Bottom of the lowest band, from local energies, in a hexagonal lattice with plane group p31m

A particle in the infinite continuum has H = −∇² + V, where

V = 2.5 C₁ − 1.5 C₂
C₁ = cos(2x − y) + cos(x − 2y) + cos(x + y)
C₂ = sin(3x − 2y) + sin(3x − y) − sin(2x − 3y) − sin(2x + y) − sin(x − 3y) − sin(x + 2y)

The coordinates are the phases bᵢ·r of the cell's reciprocal basis, so ∇² = ∂x² + ∂x∂y + ∂y², with energies in units of ħ²b₁²/2m. Reciprocal vectors G = (h, j) have integer entries, and |G|² = h² + hj + j². Bound the least energy E₀, which is measured from V's mean.

Bounds are rounded outwards (lower ones down, upper ones up). Percentages come from the printed numbers.

Term by term V ≥ −(2.5×3 + 1.5×6) = −16.5, and subdividing the cell proves V ≥ v = −8.52. To improve on E₀ ≥ −8.52, write H = (∇ + ∇S)†·(∇ + ∇S) + ε, with S real and periodic. Here ε = V + ∇²S − |∇S|² is the local energy of exp(−S). The first term is nonnegative and annihilates exp(−S), so min ε ≤ E₀ ≤ max ε (Barta).

Build S from C₁ and C₂. Each symmetrized wave C below has −∇²C = tC, so its coefficient in ∇Cᵢ·∇Cⱼ is that in CᵢCⱼ times (tᵢ + tⱼ − t)/2.

wave | t | size at most
C₁ | 3 | 3
C₂ | 7 | 6
C₃ = cos x + cos y + cos(x − y) | 1 | 3
C₄ = cos(3x − 2y) + cos(3x − y) + cos(2x − 3y) + cos(2x + y) + cos(x − 3y) + cos(x + 2y) | 7 | 6
C₅ = cos 3x + cos 3y + cos(3x − 3y) | 9 | 3
C₆ = cos(4x − 2y) + cos(2x − 4y) + cos(2x + 2y) | 12 | 3
C₇ = sin(4x − 3y) + sin(4x − y) − sin(3x − 4y) − sin(3x + y) − sin(x − 4y) − sin(x + 3y) | 13 | 6
C₈ = cos 4x + cos 4y + cos(4x − 4y) | 16 | 3
C₉ = sin(5x − 3y) + sin(5x − 2y) − sin(3x − 5y) − sin(3x + 2y) − sin(2x − 5y) − sin(2x + 3y) | 19 | 6
C₁₀ = cos(5x − 4y) + cos(5x − y) + cos(4x − 5y) + cos(4x + y) + cos(x − 5y) + cos(x + 4y) | 21 | 6
C₁₁ = cos 5x + cos 5y + cos(5x − 5y) | 25 | 3
C₁₂ = cos(6x − 3y) + cos(3x − 6y) + cos(3x + 3y) | 27 | 3
C₁₃ = cos(6x − 4y) + cos(6x − 2y) + cos(4x − 6y) + cos(4x + 2y) + cos(2x − 6y) + cos(2x + 4y) | 28 | 6

C₁² = 3/2 + C₁ + C₅ + (1/2) C₆, so |∇C₁|² = 9/2 + (3/2) C₁ − (3/2) C₅ − (3/2) C₆
C₁C₂ = −(1/2) C₂ + (1/2) C₇ + (1/2) C₉, so ∇C₁·∇C₂ = −(3/4) C₂ − (3/4) C₇ − (9/4) C₉
C₂² = 3 + C₃ − C₁ − C₄ − C₆ + C₈ + C₁₀ + C₁₁ − C₁₂ − (1/2) C₁₃, so |∇C₂|² = 21 + (13/2) C₃ − (11/2) C₁ − (7/2) C₄ − C₆ − C₈ − (7/2) C₁₀ − (11/2) C₁₁ + (13/2) C₁₂ + (7/2) C₁₃

For S = s₁C₁ + s₂C₂, ε has mean −4.5 s₁² − 21 s₂², and its terms include C₁ times 2.5 − 3 s₁ − 1.5 s₁² + 5.5 s₂² and C₂ times −1.5 − 7 s₂ + 1.5 s₁s₂.

The coefficients 5/6 and −3/14 would make ∇²S cancel V. Tuned for a term-by-term estimate, S = 0.27 C₁ − 0.092 C₂ gives
ε = −0.505794 + 1.627202 C₁ − 0.89326 C₂ − 0.055016 C₃ + 0.029624 C₄ + 0.10935 C₅ + 0.117814 C₆ − 0.03726 C₇ + 0.008464 C₈ − 0.11178 C₉ + 0.029624 C₁₀ + 0.046552 C₁₁ − 0.055016 C₁₂ − 0.029624 C₁₃.
The waves add up to at most 12.846 in size, so E₀ ≥ −13.36, which is no better than v.

Tuned for the true minimum, S = 0.35 C₁ − 0.15 C₂ gives
ε = −1.02375 + 1.39 C₁ − 0.52875 C₂ − 0.14625 C₃ + 0.07875 C₄ + 0.18375 C₅ + 0.20625 C₆ − 0.07875 C₇ + 0.0225 C₈ − 0.23625 C₉ + 0.07875 C₁₀ + 0.12375 C₁₁ − 0.14625 C₁₂ − 0.07875 C₁₃.
Subdivision proves −3.83 ≤ ε ≤ 4.4 everywhere.

Since min ε is concave in S, it can be maximized numerically, and then proved by subdivision. The listed waves join S in order of their terms' sizes in the last ε above. The shortfall is measured from the upper end of −2.655 ≤ E₀ ≤ −2.654, which Ritz's method and a Schur complement give in 468 fully symmetric functions (the ground state is positive, so it has that symmetry).

waves in S | rounded coefficients of C₁, C₂ | E₀ ≥ | relative shortfall | time
C₁ and C₂ | 0.35, −0.15 | −3.81 | 44% | 33 ms
+ C₆, C₉ | 0.35, −0.15 | −3.62 | 36% | 36 ms
+ C₄, C₅, C₇ | 0.38, −0.16 | −3.37 | 27% | 64 ms
+ C₃, C₈, C₁₀, C₁₁, C₁₂, C₁₃ | 0.43, −0.19 | −3.02 | 14% | 0.1 s
+ 13 more from the previous row's ε | 0.52, −0.20 | −2.87 | 8.1% | 0.7 s

The dual of the first row minimizes the energy over densities subject only to the uncertainty relation ⟨−∇²⟩ ≥ (9/4) ⟨C₁⟩²/⟨9/2 + (3/2) C₁ − (3/2) C₅ − (3/2) C₆⟩ and those for other mixtures of C₁ and C₂. These means are uncertified:

mean of | relaxed density | ground state
C₁ | −0.87 | −0.82
C₂ | 2.2 | 1.6
−∇² | 1.6 | 1.8

Second-order perturbation theory gives −2.5²×(3/2)/3 − 1.5²×3/7 ≈ −4.089, which is provably too low, by about 54% of |E₀|.